A particle in a convex pentagon

The vertices are A(0, 0), B(4, 1), C(6, 2), D(5, 3) and E(0, 3). Bound the lowest eigenvalue λ of the continuum −∇² with hard walls.

Bounds are rounded outwards (lower ones down, upper ones up), and mean energies are rounded up. Gaps and errors come from the printed bounds.

Each side has a linear function d that vanishes on it, and a point's distance from it is d/|∇d|.

side | function | length | value at (2, 2) | length/distance
AB | d₁ = 4y − x | √17 | 6 | 17/6
BC | d₂ = 2y + 2 − x | √5 | 4 | 5/4
CD | d₃ = 8 − x − y | √2 | 4 | 1/2
DE | d₄ = 3 − y | 5 | 1 | 5
EA | d₅ = x | 3 | 2 | 3/2

The area is S = 12.5, the perimeter P = 15.7734, and the last column adds up to Q = 11.083. As d₁ + 4d₄ + d₅ = 12, the inradius is R ≤ 12/(√17 + 4 + 1) ≤ 1.316. With j = 2.4048255… the first zero of J₀, the classical inequalities for convex regions give:

name | inequality | bound
Hersch | λ ≥ (π/2R)² | 1.424
Makai | λ ≥ (πP/4S)² | 0.9822
Faber–Krahn | λ ≥ πj²/S | 1.453
Pólya–Szegő | λ ≤ j²Q/2S | 2.564
Pólya | λ ≤ (πP/2S)² | 3.929

Next, |∇ψ|² = (2/3)(∂xψ)² + (1/7)(∂xψ + 2∂yψ)² + (1/21)(2∂xψ − 3∂yψ)². The longest chords in these directions are 6×(1, 0) (between C and (0, 2)), (3/2)×(1, 2) (between A and (3/2, 3)) and (6/7)×(2, −3) (between E and (12/7, 3/7)). On a chord t×v, the squared derivative along v costs at least π²/t², so λ ≥ π²(1/54 + 4/63 + 7/108) ≥ 1.449.

Barta's bound is the infimum of −∇²φ/φ for a positive φ. With φ = d₁ d₄ d₅^0.8 that ratio is

0.16/d₅² + 8/(d₁d₄) + 1.6/(d₁d₅).

Exact Bernstein coefficients on 14 triangles show it to be at least 1.42. At (1.5, 1.8), where d = (5.7, 4.1, 4.7, 1.2, 1.5), it is 1.428. This bound is below Faber–Krahn's.

Crouzeix–Raviart elements prove λ₂ ≥ 3.40, so Temple's bound is mean − variance/(3.40 − mean). The trial states are d₁d₂d₃d₄d₅ times a polynomial. The mean energy and variance below belong to the polynomial that is best for Temple, and Rayleigh's upper bound has its own.

degree | terms | mean | variance | Temple | Rayleigh | gap/Rayleigh | time
0 | 1 | 2.3182 | 1.9536 | 0.512 | 2.3182 | 78% | 8 ms
1 | 3 | 2.220 | 1.534 | 0.920 | 2.201 | 58% | 9 ms
2 | 6 | 2.282 | 0.961 | 1.422 | 2.165 | 34% | 10 ms
4 | 15 | 2.361 | 0.4875 | 1.891 | 2.142 | 12% | 20 ms
6 | 28 | 2.371 | 0.333 | 2.047 | 2.137 | 4.2% | 30 ms
8 | 45 | 2.3551 | 0.276 | 2.090 | 2.1345 | 2.1% | 50 ms

Lehmann–Goerisch with 581 quintic finite-element functions gives 2.132670 ≤ λ ≤ 2.132671. Measured from the latter, Temple's error at degree 8 is about 23 times Rayleigh's. At B, with 167.5°, ψ grows as r^1.07, but these polynomials as r².